Raising a lower bound a few Pauli strings at a time: 6 electrons in 6 orbitals of 2-azetidinone with its C2–C3 bond stretched to 2.10 Å

2-azetidinone (C₃H₅NO, SMILES O=C1CCN1, with its heavy atoms numbered from the left), with its C2–C3 bond stretched from 1.53 to 2.10 Å. Bond lengths in Å: O–C2 1.18; C2–N 1.32. We keep 6 electrons in 6 localized RHF/6-31G orbitals, and freeze the other 32. Filled in the mean field: 1 = σ(C2–N), 2 = π(O–C2), 3 = σ(C2–C3). Empty: 4 = σ*(C2–C3), 5 = π*(O–C2–N), 6 = σ*(C2–N).

We keep only the states in which each of the orbital pairs (1, 6), (2, 5) and (3, 4) holds one up and one down electron. Each electron is then a qubit, which is 0 in the first orbital of its pair and 1 in the second. Qubits 1, 2 and 3 are the pairs' up electrons, and 4, 5 and 6 their down electrons. Leaving out states can only raise the energy, so a lower bound for these qubits is not one for the whole active space. In Pauli strings, with rounded coefficients in millihartree and without its constant or any very small terms, H is defined as the average of this sum and its image under the exchange of qubits 1 ↔ 4, 2 ↔ 5 and 3 ↔ 6:
31 X1 − 1276 Z1 − 81 X2 − 498 Z2 + 79 X3 − 383 Z3 − 16 X1X2 + 12 X1Z2 + 2 Y1Y2 − 13 Z1X2 − 12 Z1Z2 + 66 X1X3 − 10 X1Z3 − 3 Y1Y3 − 7 Z1X3 + 2 Z1Z3 + 162 X1X4 − 20 X1Z4 + 17 Z1Z4 − 40 X1X5 − 11 Z1X5 − 8 Z1Z5 + 79 X1X6 − 11 X1Z6 − 12 Z1X6 + 5 Z1Z6 − 36 X2X3 − 17 X2Z3 − 18 Z2X3 − 10 Z2Z3 + 130 X2X5 + 142 X2Z5 + 47 Z2Z5 − 57 X2X6 − 20 X2Z6 − 33 Z2X6 − 11 Z2Z6 + 149 X3X6 − 9 X3Z6 + 11 Z3Z6

E₀ is the lowest eigenvalue of this H. Its energy is linear in the moments, the expectation values of Pauli strings. As H is real, we can take the state to be real, so that strings with an odd number of Y's have moment zero. We also average the state over the exchange, so that a string and its image have the same moment. Minimizing ⟨H⟩ over all values of the moments that meet a chosen set of necessary conditions is a semidefinite program, and gives a lower bound (the moment or sum-of-squares hierarchy, or bootstrap).

The conditions that we impose are:
- Box bounds: every moment is within ±1.
- The square O†O has ⟨O†O⟩ ≥ 0 for every real combination O of the operators in a chosen basis, so that their moment matrix ⟨A†B⟩ is positive semidefinite. The basis can hold 1 and any string on one or two qubits, times i if it has an odd number of Y's. Products follow from X² = Y² = Z² = 1, XY = iZ, YZ = iX and ZX = iY. A moment enters the program when it first appears in H or in a condition, so a larger basis can bring new unknowns. So we test a candidate on the known part of its matrix, leaving out the operators whose products with it are new moments.

This H is small enough to diagonalize, so we do that first. To make a trial state, we take the main kets of the exact lowest state, and optimize and round their amplitudes. This trial state, which we don't normalize, gives an upper bound. Its kets give the qubits in order, with Z = 1 on 0 and Z = −1 on 1.
ψ = 200|000000⟩ − 36|001001⟩ − 25|010010⟩ − 12|100100⟩ − 6|010000⟩ − 6|000010⟩ + 6|001010⟩ + 6|010001⟩ + 5|011011⟩ − 3|001100⟩ − 3|100001⟩ − 2|101000⟩ + 2|010100⟩ + 2|100010⟩ + 2|110110⟩ + 2|011001⟩ − 2|000101⟩ + 2|101101⟩ + 2|001011⟩
Its energy is U ≈ −2172.989, and its correlation energy, counted from its first ket, is 57. By the gap we mean U minus the lower bound, and by a gain or loss a rise or fall of the lower bound. We also use E₀ to judge our progress and decide when to stop.

We start with these operators in the basis:
Basis: 1
The bound is then −3546.

At each step we look for single operators or small groups that would rule out the current minimizer, and shortlist them, mainly by cheap estimates that use ψ. We try each candidate by solving again, and keep the one that raises the bound most per operator. Those that we show or work through are picked afterwards: the winner, and a sample that favours large gains and violations. Choices are made before rounding, and ties or very near ties are broken arbitrarily. Gains, losses and computed bounds follow from the rounded gaps, so a very small gain or loss shows as zero. Moments, matrix entries, weights and other diagnostics are each rounded from unrounded values, so they can disagree in the last digits, or show as zero when small. Numbers are computed in floating point unless they are called proved. Proved bounds are rounded outwards, and the windows between them come from the printed numbers, as do percentages. By the minimizer we mean the optimal moments, taken near their analytic centre if they aren't unique.

In tables, O combines the new operators, and perhaps some already in the basis, so that its square has a negative average at the minimizer.

Steps 1 to 11, showing only what we keep:
step | gap | add | O | ⟨O†O⟩ | in ψ | gain
1 | 1373 | X2, Z5 | X2 + Z5 − 1 | −3.0 | 1.0 | 162
2 | 1211 | Z2Z5 | Z5 − Z2Z5 − 1 | −3.0 | 1.1 | 135
3 | 1076 | X3, X4, X6 | X3 + X4 + X6 + 1 | −8.0 | 3.2 | 352
4 | 724 | iY3 | X3 + 0.7 X2 + 0.7 iY3 | −0.81 | 0.65 | 126
5 | 598 | iX2Y5 | Z5 + 0.7 X4 + 0.7 iX2Y5 | −0.78 | 1.6 | 114
6 | 484 | Z1 | Z1 − X4 − 1 | −3.0 | 1.0 | 70
7 | 414 | iY1X4 | Z1 + 0.7 iY1X4 − 0.7 | −0.82 | 0.42 | 151
8 | 262.7 | Z4 | Z1 + Z4 − 1 | −3.0 | 1.0 | 51.7
9 | 211.0 | Z3 | Z1 + Z3 − 1 | −2.9 | 1.0 | 48.5
10 | 162.5 | Z6 | Z1 − Z3 − Z6 | −2.9 | 1.3 | 44.7
11 | 117.8 | iY2 | X2 + 0.7 iY2 − 0.6 X4 − 0.5 X6 | −0.64 | 0.66 | 46.6

The dual solution is a certificate: it writes ⟨H⟩ as the bound plus nonnegative terms, such as weighted squares. A term's slack is its value in ψ, so the slacks add up to the gap and show where the bound, or ψ, falls short. In a tight certificate, an operator's square can therefore have a large weight only if the operator nearly annihilates ψ. A certificate's split into squares isn't unique, so squares that we quote in different places can come from different splits.

Step 12. The gap is 71.2. We try 29 candidates, and show 9.
Terms with most slack, taking at most one from each block: the square of X3 + 0.98 X6 + 0.93 iY3 + 0.82 X4 + … with weight 39 has 39; 16(1 − ⟨X1X2⟩) has 16.
The off-diagonal moments that lower the minimizer's energy most, relative to ψ, are ⟨X1X3⟩ = −0.87 (−0.01 in ψ; coefficient 66 in ⟨H⟩, counting every term with this moment), ⟨X1X2⟩ = 1 (0.00 in ψ; coefficient −16 in ⟨H⟩), ⟨X2⟩ = 0.07 (−0.05 in ψ; coefficient −81 in ⟨H⟩) and ⟨X2X5⟩ = −0.31 (−0.24 in ψ; coefficient 130 in ⟨H⟩).
add | O | ⟨O†O⟩ | in ψ | gain
X1 | X2 − 0.7 X1 + 0.7 iY2 | −0.73 | 0.63 | 33.3
X5 | X4 − 0.8 X5 + 0.7 X6 | −0.72 | 2.1 | 21.5
X1X2 | Z1 + X1X2 − 1.4 | −1.6 | 1.2 | 14.0
iY1X3 | Z3 + 0.7 iY1X3 − 0.7 | −0.77 | 0.63 | 16.2
X1X4, X2X4 | X1X4 + 0.7 iY1X4 − 0.7 X2X4 | −0.81 | 0.60 | 16.6
X2X4, X2X5 | X2X5 − 0.7 X2X4 + 0.7 iX2Y5 | −0.73 | 0.63 | 15.0
iX4Y5 | Z4 − 0.7 iX4Y5 − 0.7 | −0.81 | 0.59 | 17.1
iY4X5 | Z4 − 0.7 iY4X5 − 0.7 | −0.81 | 0.60 | 16.1
iY4Z5 | X4 + 0.7 X6 + 0.7 iY4Z5 | −0.54 | 0.62 | 16.9
We keep X1.

If a square averages to −v at the minimizer, forcing it up to zero should raise the bound by about kv²/2, where k is its stiffness. A new operator often gains more than that, since it allows other squares too. One extra solve gives the stiffness of every square: 1/k = gᵀ(∇²Φ)⁻¹g, where g is the gradient of that average with respect to the independent moments, and Φ = −μ Σ log det is the interior-point solver's barrier, summed over the blocks and scalar inequalities, at the central path's point with μ = gap/200. These estimates can be a poor guide, so we leave them out at steps where box bounds account for much of the gap, and out of a step's table, or its set of worked examples, if that has an estimate far above the gap.

Step 13. The gap is 37.9. We try 29 candidates, and show 8.
Terms with most slack: the square of X2 − 0.91 X3 + 0.84 iY2 − 0.78 iY3 + … with weight 55 has 21.
(a) The minimizer has ⟨X1Z3⟩ = 0.39 (0.00 in ψ; coefficient −10 in ⟨H⟩), ⟨X1Z2Z5⟩ = −0.26 (0.00 in ψ; coefficient 0 in ⟨H⟩), ⟨Z1⟩ = 0.99 and ⟨Z2Z3Z5⟩ = 0.70. For O = X4 + 0.8 iY4 − 0.7 Z6 + 0.6 Z2Z5,
⟨O†O⟩ = 2.49 − 1.6⟨Z1⟩ − 1.4⟨X1Z3⟩ + 1.2⟨X1Z2Z5⟩ − 0.84⟨Z2Z3Z5⟩ = 2.49 − 1.58 − 0.55 − 0.31 − 0.59 = −0.54, against 0.12 in ψ.
Adding iY4 would bring in the new moments ⟨Y1Y5⟩, ⟨Y1Y6⟩ and ⟨Y1Y2X5⟩, and give the enlarged matrix the lowest eigenvalue −0.28, whose eigenvector's square has stiffness 260, which suggests a gain of 10. It gains 17.3.
(b) The minimizer has ⟨Y1Y3⟩ = 1 (0.03 in ψ; coefficient −3 in ⟨H⟩). For O = iY4 + 0.7 X4 − 0.7 iY6,
⟨O†O⟩ = 1.98 − 1.4⟨Z1⟩ − 1.4⟨Y1Y3⟩ = 1.98 − 1.39 − 1.40 = −0.81, against 0.55 in ψ.
Adding iY4 and iY6 would bring in 7 new moments, and give eigenvalue −0.64 and stiffness 110, so we expect 23. They gain 26.5, and separately they gain 17.3 and 4.0.
Gains from other candidates: iY1 → 17.1; X5 → 14.4; iZ1Y2 → 2.0; iY1Z3 → 7.0; iZ1Y3 → 3.0; iZ2Y4 → 6.8.
We keep iY4. To see why iY4 and X4 go together, note that iY4|000000⟩ = −X4|000000⟩. So this ket of ψ is annihilated by iY4 + X4. Its square averages to 0.016 in ψ, against 1.0 for iY4 alone. The new certificate has iY4 in the square of X4 + 0.99 iY4 + 0.13 X1 + 0.04 X3 + …, with weight 605.

Step 14. The gap is 20.63. We try 30 candidates, and show 6.
Off the diagonal, the energy is lowered most by ⟨X2X6⟩ = 0.31 (0.06 in ψ; coefficient −57 in ⟨H⟩), ⟨X2X5⟩ = −0.33 (−0.24 in ψ; coefficient 130 in ⟨H⟩), ⟨X2⟩ = 0.03 (−0.05 in ψ; coefficient −81 in ⟨H⟩) and ⟨Y1Y3⟩ = 1 (0.03 in ψ; coefficient −3 in ⟨H⟩).
The minimizer has ⟨Y1Y3⟩ = 1 (0.03 in ψ; coefficient −3 in ⟨H⟩) and ⟨Z1⟩ = 0.99. For O = X4 + 0.7 iY4 − 0.7 iZ4Y6,
⟨O†O⟩ = 1.98 − 1.4⟨Z1⟩ − 1.4⟨Y1Y3⟩ = 1.98 − 1.39 − 1.40 = −0.81, against 0.55 in ψ.
Adding iZ4Y6 would bring in the new moments ⟨Z1Y3Y5⟩, ⟨Z1Y3Y6⟩ and ⟨Z1Y2Y3X5⟩, and give eigenvalue −0.60 and stiffness 170, so we expect 31, except that a gain can't exceed the gap. It gains 3.89.
Other candidates:
add | lowest eigenvector of the enlarged matrix | eigenvalue −v | eigenvector's square in ψ | k | kv²/2 | gain
iY1 | 0.6 iY1 − 0.4 iY3 + 0.4 iY2 + 0.3 X1 + … | −0.88 | 0.21 | 88 | 34 | 5.56
X5 | 0.5 X2 − 0.5 X3 + 0.4 iY2 + 0.3 X5 + … | −0.092 | 0.046 | 1500 | 6.3 | 11.24
iY6 | 0.6 iY4 − 0.6 iY6 − 0.4 X6 + 0.4 X4 + … | −0.60 | 0.11 | 180 | 32 | 9.20
iY1Z3, iZ1Y3, iY2Z3 | 0.6 iY1Z3 − 0.5 X3 + 0.4 X1 − 0.4 iZ1Y3 + … | −1.1 | 0.09 | 75 | 45 | 4.73
X3X6 | 0.4 Z3 + 0.4 Z6 − 0.3 X3X6 − 0.8 + … | −0.074 | 0.0068 | 1500 | 4.1 | 1.61
We keep X5.

Step 15. The gap is 9.39. We try 29 candidates, and show 7.
Terms with most slack: 3.0(1 − ⟨Y1Y3⟩) has 2.9; the square of Z6 + 0.85 Z3 − 0.85 X4 − 1.24 + … with weight 6.4 has 2.8.
Off the diagonal, the energy is lowered most by ⟨X3X6⟩ = −0.382 (−0.348 in ψ; coefficient 149 in ⟨H⟩), ⟨Y1Y3⟩ = 1 (0.03 in ψ; coefficient −3 in ⟨H⟩), ⟨Y1Y2⟩ = −1 (0.00 in ψ; coefficient 2 in ⟨H⟩) and ⟨X1X4⟩ = −0.130 (−0.119 in ψ; coefficient 162 in ⟨H⟩).
The minimizer has ⟨Y1Y3⟩ = 1 (0.03 in ψ; coefficient −3 in ⟨H⟩) and ⟨Z1⟩ = 0.99. For O = X4 + 0.7 iY4 − 0.7 iZ4Y6,
⟨O†O⟩ = 1.98 − 1.4⟨Z1⟩ − 1.4⟨Y1Y3⟩ = 1.98 − 1.39 − 1.40 = −0.81, against 0.55 in ψ.
Adding iZ4Y6 would bring in the new moments ⟨Z1Y3Y5⟩, ⟨Z1Y3Y6⟩ and ⟨Z1Y2Y3X5⟩, and constrain ⟨Y1Y3⟩, whose box-bound term has slack 2.9. It gains 2.94.
Other candidates:
add | O | ⟨O†O⟩ | in ψ | gain
iY1 | iY1 + 0.6 X1 + 0.6 iY2 − 0.6 iY3 | −1.5 | 0.87 | 5.43
iY5 | iY4 + 0.7 X4 + 0.7 iY5 | −0.81 | 0.59 | 2.06
Y1Y2 | Z1 − Y1Y2 − 1.4 | −1.6 | 1.2 | 1.90
iX4Y5 | Z4 − 0.7 iX4Y5 − 0.7 | −0.81 | 0.59 | 1.90
iY4Z5 | iY4Z5 − 0.7 iY4 + 0.7 X5 | −0.77 | 0.62 | 1.71
iY4X6 | Z6 − 0.7 Z4 + 0.7 iY4X6 | −0.71 | 0.66 | 2.63
We keep iY1. Note that iY1|000000⟩ = −X1|000000⟩. So this ket of ψ is annihilated by iY1 + X1. Its square averages to 0.016 in ψ, against 1.0 for iY1 alone. The new certificate has iY1 in the square of X1 + 0.97 iY1 + 0.52 Z4 − 0.45 Z6 + …, with weight 19.

Step 16. The gap is 3.96. We try 30 candidates, and show 9.
Terms with most slack: the square of iY1 + 0.98 X1 + 0.74 X2 + 1.02 + … with weight 12 has 2.7.
(a) The minimizer has ⟨Z3Z6⟩ = 0.69 (1.00 in ψ), ⟨Z3⟩ = 0.920 and ⟨X3X6⟩ = −0.38. For O = X3 + 0.5 iY3 − 0.5 X3Z6 + 0.4 X6,
⟨O†O⟩ = 1.66 − 2⟨Z3⟩ + 0.8⟨X3X6⟩ + 0.5⟨Z3Z6⟩ = 1.660 − 1.840 − 0.304 + 0.345 = −0.139, against 0.010 in ψ.
Adding X3Z6 would bring in 8 new moments, and give eigenvalue −0.086 and stiffness 2600, so we expect 10, except that a gain can't exceed the gap. It gains 2.58.
(b) The minimizer has ⟨X3X6⟩ = −0.382 (−0.348 in ψ; coefficient 149 in ⟨H⟩) and ⟨Z1Z3⟩ = 0.9297. For O = X3 + 0.9 iZ1Y3 + 0.4 X6,
⟨O†O⟩ = 1.97 − 1.8⟨Z1Z3⟩ + 0.8⟨X3X6⟩ = 1.9700 − 1.6735 − 0.3056 = −0.0091, against 0.022 in ψ.
Adding iZ1Y3 would bring in the new moments ⟨Z1Y3Y4⟩, ⟨Z1Y2Y3⟩ and ⟨Z1X2Y3Y5⟩, and give eigenvalue −0.0091 and stiffness 820, so we expect 0.03. It gains 0.05.
Gains from other candidates: Z2 → 0.10; X1Z6 and iY1Z6 → 0.05; iZ2Y6, iY5X6 and iZ5Y6 → 0.15; X3X6 → 2.58; iX3Y6 → 0.06; iY3X6 → 0.04; Z3Z6 → 1.31.
We keep X3Z6.

Step 17. The gap is 1.378. We try 29 candidates, and show 10.
Terms with most slack: the square of Z5 + 0.86 X2 + 0.81 iY2 − 0.48 + … with weight 115 has 0.51.
(a) The minimizer has ⟨Z2Z3Z5⟩ = 0.972 (0.93 in ψ) and ⟨X3X6⟩ = −0.35. For O = Z6 − 0.9 Z2Z5 + 0.3 iX3Y6,
⟨O†O⟩ = 1.9 − 1.8⟨Z2Z3Z5⟩ + 0.6⟨X3X6⟩ = 1.900 − 1.750 − 0.210 = −0.060, against 0.015 in ψ.
Adding iX3Y6 would bring in 6 new moments, and give eigenvalue −0.038 and stiffness 200, so we expect 0.14. It gains 0.115.
(b) The minimizer has ⟨X2Z3X6⟩ = 0.175 (0.06 in ψ; coefficient 0 in ⟨H⟩), ⟨Z3⟩ = 0.93, ⟨X2X6⟩ = 0.079 and ⟨Z3Z6⟩ = 0.983. For O = X3Z6 + 0.9 iY3 − 0.6 X5 + 0.5 Z3X5,
⟨O†O⟩ = 2.42 − 1.8⟨Z3Z6⟩ − 1.2⟨X2Z3X6⟩ + 0.9⟨X2X6⟩ − 0.6⟨Z3⟩ = 2.420 − 1.769 − 0.210 + 0.071 − 0.558 = −0.046, against 0.054 in ψ.
Adding Z3X5 would bring in 7 new moments, and give eigenvalue −0.026 and stiffness 410, so we expect 0.14. It gains 0.099.
Gains from other candidates: iY6 → 0.116; iY2Z3 → 0.156; iZ2Y5 → 0.080; Z2Z6 → 0.060; iY3Z5 → 0.145; iY3X6 → 0.132; Z3X6 → 0.246; X5Z6 → 0.085.
We keep Z3X6.

Step 18. The gap is 1.132. We try 29 candidates, and show 12.
(a) The minimizer has ⟨Z2Z3Z5⟩ = 0.969 (0.93 in ψ) and ⟨X3X6⟩ = −0.35. For O = Z3 − 0.9 Z2Z5 + 0.3 iY3X6,
⟨O†O⟩ = 1.9 − 1.8⟨Z2Z3Z5⟩ + 0.6⟨X3X6⟩ = 1.900 − 1.744 − 0.210 = −0.054, against 0.015 in ψ.
Adding iY3X6 would bring in 5 new moments, and give eigenvalue −0.050 and stiffness 110, so we expect 0.14. It gains 0.143.
(b) The minimizer has ⟨Z1Z6⟩ = 0.9190 (0.928 in ψ), ⟨Z1⟩ = 0.9911 and ⟨Z3⟩ = 0.9336. For O = Z1 + Z6 − Z1Z6 − 1,
⟨O†O⟩ = 4 + 4⟨Z1Z6⟩ − 4⟨Z3⟩ − 4⟨Z1⟩ = 4.000 + 3.676 − 3.734 − 3.964 = −0.022, against 0.0049 in ψ.
Adding Z1Z6 would bring in 8 new moments, and give eigenvalue −0.0061 and stiffness 690, so we expect 0.013. It gains 0.018.
Gains from other candidates: iY6 → 0.053; X2Z3 → 0.057; iY2Z3 → 0.126; Z2X3 → 0.132; iX2Y6, iX5Y6 and iY5X6 → 0.138; X2Z6 → 0.048; X3Z5 → 0.094; iY3Z5 → 0.106; iX3Y6 → 0.112; iX5Y6 and iY5X6 → 0.101.
We keep iY3X6.

Step 19. The gap is 0.989. We try 30 candidates, and show 10.
Terms with most slack: the square of Z5 + 0.89 X2 + 0.84 iY2 − 0.38 + … with weight 117 has 0.39.
add | eigenvector | −v | in ψ | k | kv²/2 | gain
iY6 | 0.6 iY6 + 0.5 iY3 + 0.4 Z3X6 + 0.4 X3Z6 + … | −0.0077 | 0.0015 | 5100 | 0.15 | 0.056
X1X4 | 0.7 iY1X4 + 0.7 X1X4 + 0.2 Z4 − 0.1 + … | −0.0048 | 0.0059 | 300 | 0.003 | 0.026
Z1X4, iZ1Y4 | 0.5 iY4 − 0.5 iZ1Y4 + 0.5 X4 − 0.5 Z1X4 + … | −0.0019 | 0.00012 | 22000 | 0.040 | 0.024
iZ1Y4 | 0.8 iY4 + 0.5 X4 − 0.3 iZ1Y4 + 0.2 X1 + … | −0.00046 | 0.00023 | 260000 | 0.028 | 0.023
Z1Z4 | 0.5 Z4 − 0.5 Z1Z4 + 0.5 Z1 − 0.5 + … | −0.0020 | 0.00030 | 29000 | 0.058 | 0.034
Z1Z6 | 0.5 Z1Z6 − 0.5 Z1 − 0.5 Z6 + 0.5 + … | −0.0053 | 0.0013 | 1400 | 0.020 | 0.020
Z2X3, X3Z5 | 0.6 Z2Z5 + 0.5 X3Z5 − 0.5 Z2X3 − 0.3 Z6 + … | −0.019 | 0.0025 | 170 | 0.031 | 0.076
Z2Z3 | 0.7 iY3 + 0.4 X3 + 0.3 Z2Z3 − 0.3 Z3 + … | −0.0037 | 0.0016 | 3100 | 0.021 | 0.053
Z2X6, Z5X6 | 0.5 Z2Z5 + 0.5 Z2X6 − 0.5 Z5X6 − 0.3 + … | −0.017 | 0.0030 | 190 | 0.027 | 0.073
iZ3Y6 | 0.6 Z3X6 + 0.5 iY3 + 0.5 iZ3Y6 + 0.3 X3 + … | −0.0060 | 0.0011 | 4800 | 0.086 | 0.082
We keep iZ3Y6. Note that iZ3Y6|000000⟩ = −Z3X6|000000⟩. So this ket of ψ is annihilated by iZ3Y6 + Z3X6. Its square averages to 0.13 in ψ, against 1.0 for iZ3Y6 alone. The new certificate has iZ3Y6 in the square of Z3X6 + 0.87 iZ3Y6 + 0.46 iY3 + 0.12 X3 + …, with weight 25.

Step 20. The gap is 0.907. We try 29 candidates, and show 9.
add | eigenvector | −v | in ψ | k | kv²/2 | gain
X1X4 | 0.7 iY1X4 + 0.7 X1X4 + 0.2 Z4 − 0.1 + … | −0.0056 | 0.0066 | 330 | 0.005 | 0.025
Z1Z6 | 0.5 Z1 + 0.5 Z6 − 0.5 Z1Z6 − 0.5 + … | −0.0061 | 0.0012 | 1200 | 0.022 | 0.016
X2Z5 | 0.7 X2 + 0.4 iY2 + 0.3 Z5 − 0.3 X2Z5 + … | −0.0015 | 0.00085 | 160000 | 0.18 | 0.158
iZ2Y5 | 0.8 Z5 − 0.4 Z2Z5 + 0.09 iZ2Y5 − 0.4 + … | −0.00015 | 0.0016 | 1400000 | 0.016 | 0.017
Z2Z6 | 0.5 iZ3Y6 − 0.4 iY3 − 0.4 X3 − 0.3 Z2Z6 + … | −0.0045 | 0.0016 | 2700 | 0.027 | 0.048
Z3X4, iZ3Y4 | 0.5 iZ3Y4 − 0.5 iY4 + 0.5 Z3X4 − 0.5 X4 + … | −0.0075 | 0.00038 | 1300 | 0.037 | 0.024
Z3Z4 | 0.5 Z3 − 0.5 Z3Z4 + 0.5 Z4 − 0.5 + … | −0.0061 | 0.0012 | 1200 | 0.022 | 0.016
Y3Y5 | 0.5 iZ3Y6 + 0.5 Z3X6 + 0.5 Z5 − 0.04 Y3Y5 + … | −0.0015 | 0.0019 | 20000 | 0.023 | 0.053
Y5Y6 | 0.7 X3 + 0.6 iY3 − 0.3 Z5 + 0.025 Y5Y6 + … | −0.00057 | 0.00087 | 170000 | 0.028 | 0.046
We keep X2Z5. The new certificate has X2Z5 in the square of X2 + 0.79 iY2 + 0.26 Z5 − 0.17 X2Z5 + 0.04 iX2Y5 + …, with weight 131, and its cross terms with X2Z5 supply −13 of the coefficient −81 of ⟨X2⟩ in ⟨H⟩.

Step 21. The gap is 0.749. We try 29 candidates, and show 10.
add | eigenvector | −v | in ψ | k | kv²/2 | gain
iY5, Z3X5 | 0.6 iY5 + 0.4 X5 − 0.4 X6 + 0.4 Z3X6 + … | −0.0014 | 0.00083 | 42000 | 0.041 | 0.055
iZ1Y4 | 0.8 iY4 + 0.5 X4 − 0.3 iZ1Y4 + 0.2 X1 + … | −0.00028 | 0.00025 | 240000 | 0.009 | 0.017
iZ2Y3, iY3Z4 | 0.7 iY3 + 0.6 X3 − 0.2 iY3Z4 − 0.1 iZ3Y6 + … | −0.0019 | 0.0017 | 16000 | 0.029 | 0.059
X2X5 | 0.7 iX2Y5 + 0.7 X2X5 + 0.2 Z5 + 0.07 iY3X6 + … | −0.010 | 0.012 | 390 | 0.020 | 0.053
Y2Y5 | 0.7 iX2Y5 − 0.7 Y2Y5 + 0.2 Z5 + 0.07 iY3X6 + … | −0.010 | 0.012 | 390 | 0.020 | 0.072
Z2X5, iZ2Y5 | 0.7 Z2X5 + 0.5 iZ2Y5 − 0.3 X6 − 0.3 X3 + … | −0.0026 | 0.0015 | 7900 | 0.027 | 0.125
iY2X6 | 0.6 Z5 − 0.5 Z2Z5 + 0.4 X3 + 0.04 iY2X6 + … | −0.0010 | 0.0012 | 67000 | 0.034 | 0.102
Z3Z4 | 0.5 Z3Z4 − 0.5 Z3 − 0.5 Z4 + 0.5 + … | −0.0053 | 0.0012 | 1400 | 0.020 | 0.012
X3X5 | 0.4 Z5 + 0.4 Z3 + 0.05 X3X5 − 0.8 + … | −0.0013 | 0.0010 | 15000 | 0.013 | 0.035
iY3Z5 | 0.7 X3 + 0.5 iY3 + 0.1 iY3Z5 + 0.2 + … | −0.00072 | 0.0011 | 42000 | 0.011 | 0.025
We keep iY2X6.

With 24 operators added, the bound is −2173.636 and the gap is 0.647. We stop here to keep the program small.

Putting every allowed operator into the basis would leave a gap of 0.328.

The sum-of-squares certificate for the conditions that we chose, rounded to rational numbers and verified in exact arithmetic, proves E₀ ≥ −2173.636. These are some of its main squares:
weight | operator | slack
603 | X4 + 0.99 iY4 + 0.13 X1 + 0.1 + … | 0.23
213 | X2 + 0.88 iY2 + 0.56 Z5 − 0.25 Z2Z5 + … | 0.22
170 | iY3 + 0.93 X3 + 0.41 Z3X6 + 0.13 Z3 + … | 0.09
18 | iZ3Y6 + 0.97 Z3X6 − 0.34 Z6 + 0.36 + … | 0.04
13 | Z4 + 0.58 Z1 + 0.52 iY1 − 1.35 + … | 0.04
9.1 | Z5 − 0.73 Z2Z5 + 0.25 iX2Y5 − 0.42 + … | 0.02
Note that X4|000000⟩ = −iY4|000000⟩. So this ket of ψ is annihilated by X4 + iY4. Its square averages to 0.016 in ψ, against 1.0 for X4 alone.

With the trial state, we have proved −2173.636 ≤ E₀ ≤ −2172.988, a window of 0.648, or 1.1% of ψ's correlation energy. Our earlier diagonalization gave E₀ ≈ −2173.316, so the lower bound is off by 0.320 and the upper by 0.328.